Casimir inequalities for the spin-(½, 1, ½) Heisenberg three-leg triangular strip

Each cell n ∈ ℤ has spins aₙ, bₙ and cₙ of lengths ½, 1 and ½ (ħ = 1), and

H = Σₙ [aₙ·aₙ₊₁ + bₙ·bₙ₊₁ + cₙ·cₙ₊₁ + aₙ·bₙ + bₙ·cₙ + bₙ·aₙ₊₁ + cₙ·bₙ₊₁].

Bound the ground-state energy per cell, e, in exact rationals by adding angular momenta.

Bounds and percentage ranges are rounded outwards (lower ends down, upper ends up), but a fraction's decimal after ≈ is rounded to the nearest. The gap and percentages come from the printed bounds.

Averaged over n, let x = ⟨aₙ·aₙ₊₁ + cₙ·cₙ₊₁⟩/2, y = ⟨bₙ·bₙ₊₁⟩ and z = ⟨aₙ·bₙ + bₙ·cₙ + bₙ·aₙ₊₁ + cₙ·bₙ₊₁⟩/4, so that e = 2x + y + 4z. A block here is two groups of spins, with one coupling inside each and one between them. The pairs in a group of total length A add up to [A(A + 1) − Σs(s + 1)]/2, and groups of lengths A ≥ B have a scalar product in [−B(A + 1), AB]. A block's lowest level, averaged over its images under the lattice's symmetries, is a linear inequality on the means, and a linear program combines these.

Single bonds give x ≥ −3/4, y ≥ −2 and z ≥ −1, so e ≥ −3/2 − 2 − 4 = −15/2 = −7.5.

Blocks of three spins:
- With a₁ + a₂ of length 0 or 1, b₁·(a₁ + a₂) + 2 a₁·a₂ is at least 0 − 3/2 = −3/2 or −2 + 1/2 = −3/2, so x + z ≥ −3/4 (the last optimum had −7/4).
- (b₁ + c₁ + b₂)² ≥ 3/4 (spin ½ or more) puts its three pairs' sum at or above (3/4 − 2×2 − 3/4)/2, so y + 2z ≥ −2 (was −4).
Then e = 2(x + z) + (y + 2z) ≥ −3/2 − 2 = −7/2 = −3.5. An optimal point is x = −1/2, y = −3/2, z = −1/4. Such blocks of four, five or six gain nothing in x, y and z alone.

Bring in the uncoupled p = ⟨aₙ·bₙ₊₁ + bₙ·cₙ₊₁ + bₙ·aₙ₊₂ + cₙ·bₙ₊₂⟩/4 and q = ⟨aₙ·aₙ₊₂ + cₙ·cₙ₊₂⟩/2, which must cancel in the end:
- With a₁ + b₁ + b₂ + a₃ of length 0, 1, 2 or 3, 4 a₂·(a₁ + b₁ + b₂ + a₃) + a₁·b₁ + a₁·b₂ + a₁·a₃ + b₁·b₂ + b₁·a₃ + b₂·a₃ is at least 0 − 11/4 = −11/4, −4 − 7/4 = −23/4, −6 + 1/4 = −23/4 or −8 + 13/4 = −19/4, so 8x + y + 10z + 2p + q ≥ −23/4.
- b₂·(b₁ + b₃) ≥ −1×(2 + 1), so y ≥ −3/2.
- With a₁ + b₁ of length ½ or 3/2, −3 a₃·(a₁ + b₁) + a₁·b₁ is at least −3/4 − 1 = −7/4 or −9/4 + 1/2 = −7/4, so z − 3p − 3q ≥ −7/4.
- a₁·b₂ ≤ ½×1, so p ≤ 1/2.
Then e = (1/4)(8x + y + 10z + 2p + q) + (1/24)y + (17/24)(y + 2z) + (1/12)(z − 3p − 3q) − (1/4)p ≥ −23/16 − 1/16 − 17/12 − 7/48 − 1/8 = −51/16 = −3.1875. An optimal point is x = −11/32, y = −3/2, z = −1/4, p = 1/2, q = 0.

Bring in the uncoupled r = ⟨bₙ·bₙ₊₂⟩, which must cancel in the end:
- With b₁ + c₁ + c₂ + b₃ of length 0, 1, 2 or 3, 2 b₂·(b₁ + c₁ + c₂ + b₃) + b₁·c₁ + b₁·c₂ + b₁·b₃ + c₁·c₂ + c₁·b₃ + c₂·b₃ is at least 0 − 11/4 = −11/4, −4 − 7/4 = −23/4, −6 + 1/4 = −23/4 or −8 + 13/4 = −19/4, so x + 4y + 6z + 2p + r ≥ −23/4.
- With a₁ + b₁ + a₂ of length 0, 1 or 2, −2 a₃·(a₁ + b₁ + a₂) + a₁·b₁ + a₁·a₂ + b₁·a₂ is at least 0 − 7/4 = −7/4, −1 − 3/4 = −7/4 or −2 + 5/4 = −3/4, so −x + 2z − 2p − 2q ≥ −7/4.
- With b₁ + c₁ and c₂ + b₃ of lengths (½, ½), (½, 3/2), (3/2, ½) or (3/2, 3/2), −3 (b₁ + c₁)·(c₂ + b₃) + b₁·c₁ + 3 c₂·b₃ is at least −3/4 − 1 − 3 = −19/4, −9/4 − 1 + 3/2 = −7/4, −9/4 + 1/2 − 3 = −19/4 or −27/4 + 1/2 + 3/2 = −19/4, so −3x + 4z − 6p − 3r ≥ −19/4.
Then e = (29/115)(8x + y + 10z + 2p + q) + (43/230)(x + 4y + 6z + 2p + r) + (2/115)(−x + 2z − 2p − 2q) + (43/690)(−3x + 4z − 6p − 3r) + (5/69)(z − 3p − 3q) − (29/115)p ≥ −29/20 − 43/40 − 7/230 − 817/2760 − 35/276 − 29/230 = −357/115 ≈ −3.1043. An optimal point is x = −41/460, y = −209/230, z = −58/115, p = 1/2, q = −39/460, r = 0.

All two-group blocks of up to six among seven consecutive spins (ordered a₁, b₁, c₁, a₂, …), with 9 unknowns, give e ≥ −3.0182 from 9 inequalities, a separate certificate that is not printed. The uncoupled p, q and r were picked with hindsight, by trying subsets of the means in this program's certificate.

From above, take products of blocks in which two groups at full length are coupled to their least total spin. The projection theorem gives the moments, and a bond between blocks has their product. Periods of 1, 2 and 3 cells were searched.
- Single spins, repeated every two cells: point a₁, c₁, b₂ up and b₁, a₂, c₂ down. Then x = −1/4, y = −1 and z = (−4×1/2 + 4×1/2)/8 = 0, so e ≤ −3/2 = −1.5.
- Pairs, repeated every two cells: couple a₁ with a₂ to a singlet, so that ⟨a₁·a₂⟩ = −3/4; likewise c₁ with c₂; point b₁ up and b₂ down. Then x = (−2×3/4 + 2×0)/4 = −3/8, y = −1 and z = 0, so e ≤ −7/4 = −1.75.
- Up to four spins, repeated every cell: couple a₁ + c₁ (spin 1) with b₁ to a singlet, so that, for example, ⟨a₁·b₁⟩ = −1. Then x = 0, y = 0 and z = (−2×1 + 2×0)/4 = −1/2, so e ≤ −2.

Numerically, locally translation-invariant density matrices on 9 spins certify e ≥ −2.769 (0.6 s for the best cluster tried), and a matrix-product state of bond dimension 32 certifies e ≤ −2.582 (2 s). The gap between the rational bounds −3.0182 (from all two-group blocks) and −2 is 1.018, about 39% of |e| ≈ 2.582. By the numerical bounds, the rational lower bound's own error is 24 to 43% of that gap.

The matrix-product state has x = −0.281, y = −0.932, z = −0.272, p = 0.281, q = 0.023 and r = 0.203 (uncertified). Its excess over −357/115, which includes its own error, is the sum of each inequality's slack times its multiplier:

inequality | slack | multiplier | product
8x + y + 10z + 2p + q ≥ −23/4 | 0.435 | 29/115 | 0.110
x + 4y + 6z + 2p + r ≥ −23/4 | 0.874 | 43/230 | 0.163
−x + 2z − 2p − 2q ≥ −7/4 | 0.879 | 2/115 | 0.015
−3x + 4z − 6p − 3r ≥ −19/4 | 2.210 | 43/690 | 0.138
z − 3p − 3q ≥ −7/4 | 0.566 | 5/69 | 0.041
p ≤ 1/2 | 0.219 | 29/115 | 0.055

These products, from the rounded means, add up to 0.522.

With coupling J on the z bonds, e = 2x + y + 4Jz. Keep to coupled pairs. Other blocks then matter too:
- a₂·(a₁ + a₃) ≥ −½×(1 + 1), so x ≥ −1/2.
- With b₁ + a₂ of length ½ or 3/2, 3 (a₁ + b₂)·(b₁ + a₂) + 5 b₁·a₂ is at least −15/4 − 5 = −35/4 or −45/4 + 5/2 = −35/4, so 3x + 3y + 11z ≥ −35/4.
- With b₁ + b₂ of length 0, 1 or 2, 4 c₁·(b₁ + b₂) + b₁·b₂ is at least 0 − 2 = −2, −4 − 1 = −5 or −6 + 1 = −5, so y + 8z ≥ −5.
- b₁·b₂ ≤ 1×1, so y ≤ 1.

J | optimal x, y, z | e ≥
0 to 7/6 | −1/2, −3/2, −1/4 | −5/2 − J
7/6 to 5/2 | −7/32, −3/4, −17/32 | −19/16 − (17/8)J
5/2 to 4 | 0, 1, −3/4 | 1 − 3J